Anticommuting sets for eight Majorana fermions with nine couplings

The γᵢ are Hermitian, with γᵢγⱼ + γⱼγᵢ = 2δᵢⱼ, and act on 16 states, of both fermion parities. A string is a Hermitian product such as iγ₁γ₂, and squares to 1. Enclose the lowest eigenvalue E₀ of
  (a) H = iγ₃γ₆ − γ₁γ₂γ₃γ₆ − 3γ₁γ₂γ₄γ₇ − 2γ₁γ₃γ₅γ₆ + 2γ₁γ₃γ₅γ₇ − 2γ₁γ₃γ₆γ₈ + 3γ₂γ₃γ₄γ₇ + γ₂γ₃γ₅γ₆ + γ₂γ₄γ₆γ₈
  (b) H = −iγ₃γ₆ − γ₁γ₂γ₃γ₆ − γ₁γ₂γ₄γ₇ + γ₁γ₃γ₅γ₆ + γ₁γ₃γ₅γ₇ + γ₁γ₃γ₆γ₈ + γ₂γ₃γ₄γ₇ − γ₂γ₃γ₅γ₆ − γ₂γ₄γ₆γ₈

Bounds are rounded outwards (lower ones down, upper ones up). Percentages come from the rounded numbers as printed.

(a) Giving each term its own lowest eigenvalue, E₀ ≥ −16. These terms anticommute:
  iγ₃γ₆ with γ₁γ₃γ₅γ₇, γ₂γ₃γ₄γ₇, γ₂γ₄γ₆γ₈
  γ₁γ₂γ₃γ₆ with γ₁γ₃γ₅γ₆, γ₁γ₃γ₆γ₈, γ₂γ₃γ₅γ₆
  γ₁γ₂γ₄γ₇ with γ₁γ₃γ₅γ₆, γ₁γ₃γ₆γ₈, γ₂γ₃γ₄γ₇, γ₂γ₃γ₅γ₆
  γ₁γ₃γ₅γ₆ with γ₁γ₃γ₅γ₇, γ₁γ₃γ₆γ₈, γ₂γ₃γ₄γ₇, γ₂γ₃γ₅γ₆, γ₂γ₄γ₆γ₈
  γ₁γ₃γ₆γ₈ with γ₂γ₃γ₄γ₇
A sum Σ aP of mutually anticommuting strings squares to Σ a², so it is at least −√(Σ a²). Splitting the terms into such groups,
  iγ₃γ₆ + 2γ₁γ₃γ₅γ₇ ≥ −√(1 + 4) = −√5
  −γ₁γ₂γ₃γ₆ + γ₂γ₃γ₅γ₆ ≥ −√(1 + 1) = −√2
  −2γ₁γ₃γ₅γ₆ − 3γ₁γ₂γ₄γ₇ + 3γ₂γ₃γ₄γ₇ − 2γ₁γ₃γ₆γ₈ ≥ −√(4 + 9 + 9 + 4) = −√26
  γ₂γ₄γ₆γ₈ ≥ −1
and E₀ ≥ −1 − √2 − √5 − √26 ≥ −9.7494.

Putting a = ⟨P⟩ gives Σ⟨P⟩² ≤ 1 on any such set. These inequalities can be added with weights, even where the sets overlap. The weighted sets
  3 × {γ₁γ₂γ₃γ₆, γ₁γ₃γ₅γ₆, γ₂γ₃γ₅γ₆}
  4 × {iγ₃γ₆, γ₁γ₃γ₅γ₇}
  10 × {γ₁γ₂γ₄γ₇, γ₁γ₃γ₅γ₆, γ₁γ₃γ₆γ₈, γ₂γ₃γ₄γ₇}
  2 × {iγ₃γ₆, γ₂γ₄γ₆γ₈}
add up to 6⟨iγ₃γ₆⟩² + 3⟨γ₁γ₂γ₃γ₆⟩² + 10⟨γ₁γ₂γ₄γ₇⟩² + 13⟨γ₁γ₃γ₅γ₆⟩² + 4⟨γ₁γ₃γ₅γ₇⟩² + 10⟨γ₁γ₃γ₆γ₈⟩² + 10⟨γ₂γ₃γ₄γ₇⟩² + 3⟨γ₂γ₃γ₅γ₆⟩² + 2⟨γ₂γ₄γ₆γ₈⟩² ≤ 19. By Cauchy–Schwarz, with each squared coupling divided by its coefficient in that sum,
  ⟨H⟩² ≤ 19·(1/6 + 1/3 + 9/10 + 4/13 + 4/4 + 4/10 + 9/10 + 1/3 + 1/2) = 17936/195,
so E₀ ≥ −9.5906.

For an upper bound, start from the state with γ₁γ₂γ₃γ₆ = 1, γ₂γ₃γ₄γ₇ = γ₁γ₃γ₅γ₇ = γ₂γ₄γ₆γ₈ = −1. With c = cos θ and s = sin θ, U = exp(iθG/2) has U†PU = cP + i·sPG if P anticommutes with G. Apply U in turn for
  G = iγ₁γ₃, c₁ = 21/29, s₁ = −20/29
  G = iγ₁γ₂γ₄γ₆γ₇γ₈, c₂ = 12/13, s₂ = 5/13
  G = iγ₆γ₇, c₃ = 40/41, s₃ = 9/41
Only products of the fixed strings have nonzero means in the starting state, so ⟨iγ₃γ₆⟩ = ⟨γ₂γ₃γ₅γ₆⟩ = 0, ⟨γ₁γ₂γ₃γ₆⟩ = c₂c₃ = 480/533, ⟨γ₁γ₂γ₄γ₇⟩ = −s₁c₃ = 800/1189, ⟨γ₁γ₃γ₅γ₆⟩ = s₃ = 9/41, ⟨γ₁γ₃γ₅γ₇⟩ = ⟨γ₂γ₄γ₆γ₈⟩ = −c₃ = −40/41, ⟨γ₁γ₃γ₆γ₈⟩ = c₁s₂c₃ = 4200/15457, ⟨γ₂γ₃γ₄γ₇⟩ = −c₁c₂c₃ = −10080/15457. This gives ⟨H⟩ = −480/533 − 3·(800/1189) − 2·(9/41) + 2·(−40/41) − 2·(4200/15457) + 3·(−10080/15457) − 40/41 ≤ −8.7847.

Hence −9.5906 ≤ E₀ ≤ −8.7847, a gap of 9.2% of the trial energy's depth below the spectrum's mean (at 0). Numerically (uncertified) E₀ ≈ −9.0674, so the lower bound has 65% of the slack. In the numerical ground state the sets have Σ⟨P⟩² ≈ 0.64, 0.95, 0.99, 0.95. Equality in the bound would need, among other things, ⟨γ₂γ₃γ₅γ₆⟩ ≈ −0.66, ⟨γ₁γ₃γ₆γ₈⟩ ≈ 0.40 and ⟨γ₁γ₃γ₅γ₆⟩ ≈ 0.30, where that state has −0.43, 0.30 and 0.24.

(b) Term by term, E₀ ≥ −9. Grouping the terms,
  −iγ₃γ₆ + γ₁γ₃γ₅γ₇ ≥ −√(1 + 1) = −√2
  −γ₁γ₂γ₃γ₆ − γ₂γ₃γ₅γ₆ ≥ −√(1 + 1) = −√2
  γ₁γ₃γ₅γ₆ − γ₁γ₂γ₄γ₇ + γ₂γ₃γ₄γ₇ + γ₁γ₃γ₆γ₈ ≥ −√(1 + 1 + 1 + 1) = −2
  −γ₂γ₄γ₆γ₈ ≥ −1
and E₀ ≥ −3 − 2√2 ≥ −5.8285.

The weighted sets
  4 × {γ₁γ₂γ₃γ₆, γ₁γ₃γ₅γ₆, γ₂γ₃γ₅γ₆}
  3 × {iγ₃γ₆, γ₁γ₃γ₅γ₇}
  5 × {γ₁γ₂γ₄γ₇, γ₁γ₃γ₅γ₆, γ₁γ₃γ₆γ₈, γ₂γ₃γ₄γ₇}
  3 × {iγ₃γ₆, γ₂γ₄γ₆γ₈}
add up to 6⟨iγ₃γ₆⟩² + 4⟨γ₁γ₂γ₃γ₆⟩² + 5⟨γ₁γ₂γ₄γ₇⟩² + 9⟨γ₁γ₃γ₅γ₆⟩² + 3⟨γ₁γ₃γ₅γ₇⟩² + 5⟨γ₁γ₃γ₆γ₈⟩² + 5⟨γ₂γ₃γ₄γ₇⟩² + 4⟨γ₂γ₃γ₅γ₆⟩² + 3⟨γ₂γ₄γ₆γ₈⟩² ≤ 15. By Cauchy–Schwarz,
  ⟨H⟩² ≤ 15·(1/6 + 1/4 + 1/5 + 1/9 + 1/3 + 1/5 + 1/5 + 1/4 + 1/3) = 92/3,
so E₀ ≥ −2√69/3 ≥ −5.5378.

For an upper bound, start from the state with γ₁γ₂γ₃γ₆ = γ₁γ₂γ₄γ₇ = γ₂γ₄γ₆γ₈ = 1, γ₁γ₃γ₅γ₇ = −1. Apply U in turn for
  G = iγ₁γ₅, c₁ = 21/29, s₁ = 20/29
  G = γ₂γ₃γ₄γ₈, c₂ = 15/17, s₂ = −8/17
  G = iγ₁γ₃, c₃ = 12/13, s₃ = 5/13
  G = iγ₂γ₅, c₄ = 40/41, s₄ = 9/41
Then ⟨iγ₃γ₆⟩ = −s₂c₃ = 96/221, ⟨γ₁γ₂γ₃γ₆⟩ = c₁c₄ = 840/1189, ⟨γ₁γ₂γ₄γ₇⟩ = c₁c₃c₄ = 10080/15457, ⟨γ₁γ₃γ₅γ₆⟩ = −c₁s₄ = −189/1189, ⟨γ₁γ₃γ₅γ₇⟩ = −c₂c₄ = −600/697, ⟨γ₁γ₃γ₆γ₈⟩ = −s₁ = −20/29, ⟨γ₂γ₃γ₄γ₇⟩ = −c₁s₃c₄ = −4200/15457, ⟨γ₂γ₃γ₅γ₆⟩ = s₁c₃ = 240/377, ⟨γ₂γ₄γ₆γ₈⟩ = c₂c₄ = 600/697. This gives ⟨H⟩ = −96/221 − 840/1189 − 10080/15457 − 189/1189 − 600/697 − 20/29 − 4200/15457 − 240/377 − 600/697 ≤ −5.2715.

Hence −5.5378 ≤ E₀ ≤ −5.2715, a gap of 5.1% of the trial energy's depth below the spectrum's mean (at 0). Numerically E₀ ≈ −5.4558, so the upper bound has 69% of the slack. In the ground state the sets have Σ⟨P⟩² ≈ 0.99, 0.96, 0.98, 0.96. Equality in the bound would need, among other things, ⟨γ₁γ₃γ₅γ₆⟩ ≈ −0.30, ⟨iγ₃γ₆⟩ ≈ 0.45 and ⟨γ₂γ₃γ₄γ₇⟩ ≈ −0.54, where that state has −0.21, 0.41 and −0.51.